Bottom of the lowest band, from local energies, in a body-centred tetragonal lattice with space group I4/mmm

A particle in the infinite continuum has H = −∇² + V, where

V = 0.8 C₁
C₁ = cos x cos z + cos y cos z

The coordinates are the phases bᵢ·r of the conventional cell's reciprocal basis, so ∇² = ∂x² + ∂y² + 1.5∂z², with energies in units of ħ²b₁²/2m. Reciprocal vectors G = (h, j, l) have integer entries with h + j + l even, and |G|² = h² + j² + 1.5l². Bound the least energy E₀, which is measured from V's mean.

Bounds are rounded outwards (lower ones down, upper ones up). Percentages come from the printed numbers.

Term by term, V ≥ v = −(0.8×2) = −1.6. To improve on E₀ ≥ −1.6, write H = (∇ + ∇S)†·(∇ + ∇S) + ε, with S real and periodic. Here ε = V + ∇²S − |∇S|² is the local energy of exp(−S). The first term is nonnegative and annihilates exp(−S), so min ε ≤ E₀ ≤ max ε (Barta).

Build S from C₁. Each symmetrized wave C below has −∇²C = tC, so its coefficient in ∇Cᵢ·∇Cⱼ is that in CᵢCⱼ times (tᵢ + tⱼ − t)/2.

wave | t | size at most
C₁ | 2.5 | 2
C₂ = cos x cos y | 2 | 1
C₃ = cos 2x + cos 2y | 4 | 2
C₄ = cos 2z | 6 | 1
C₅ = cos x cos y cos 2z | 8 | 1
C₆ = cos 2x cos 2z + cos 2y cos 2z | 10 | 2

C₁² = 1/2 + C₂ + (1/4) C₃ + (1/2) C₄ + C₅ + (1/4) C₆, so |∇C₁|² = 5/4 + (3/2) C₂ + (1/8) C₃ − (1/4) C₄ − (3/2) C₅ − (5/8) C₆

For S = s₁C₁, ε has mean −1.25 s₁², and its terms include C₁ times 0.8 − 2.5 s₁.

The coefficient 0.32 would make ∇²S cancel V. Taking just that, S = 0.32 C₁ gives
ε = −0.128 − 0.1536 C₂ − 0.0128 C₃ + 0.0256 C₄ + 0.1536 C₅ + 0.064 C₆.
The waves add up to at most 0.4864 in size, so E₀ ≥ −0.615.

Tuned for the true minimum, S = 0.25 C₁ gives
ε = −0.078125 + 0.175 C₁ − 0.09375 C₂ − 0.0078125 C₃ + 0.015625 C₄ + 0.09375 C₅ + 0.0390625 C₆.
Subdivision proves −0.457 ≤ ε ≤ 0.36 everywhere.

Since min ε is concave in S, it can be maximized numerically, and then proved by subdivision. The listed waves join S in order of their terms' sizes in the last ε above. The shortfall is measured from the upper end of −0.1327904 ≤ E₀ ≤ −0.1327903, which Ritz's method and a Schur complement give in 855 fully symmetric functions (the ground state is positive, so it has that symmetry).

waves in S | rounded coefficient of C₁ | E₀ ≥ | relative shortfall | time
C₁ | 0.25 | −0.457 | 244% | 45 ms
+ C₂, C₅ | 0.27 | −0.238 | 79% | 0.2 s
+ C₃, C₄, C₆ | 0.31 | −0.175 | 32% | 0.9 s
+ 6 more from the previous row's ε | 0.32 | −0.1400 | 5.4% | 0.6 s
+ 12 more from the previous row's ε | 0.32 | −0.13360 | 0.61% | 0.9 s
+ 24 more from the previous row's ε | 0.32 | −0.132856 | 0.049% | 2.1 s

Second-order perturbation theory gives −0.8²×(1/2)/2.5 ≈ −0.1280, which is provably too high, by about 3.6% of |E₀|.

Scale V by λ, and compare the first row's bound and relative shortfall with those of the Schur complement on the 3 functions of least t, which lowers λV among the rest to a floor proved afresh for each λ. Barta's bounds use the unrounded coefficients.

λ | E₀ at most | floor of λV | rounded coefficient in S | Barta | Schur
0.25 | −0.0080204 | −0.4 | 0.078 | −0.03721 (364%) | −0.0080215 (0.014%)
1 | −0.1327903 | −1.6 | 0.25 | −0.457 (244%) | −0.1342 (1.1%)
4 | −2.19 | −6.4 | 0.62 | −3.49 (59%) | −3.25 (48%)
16 | −16.6 | −25.6 | 1.3 | −19.1 (15%) | −25.1 (51%)

Barta's bound is the higher only at λ = 16.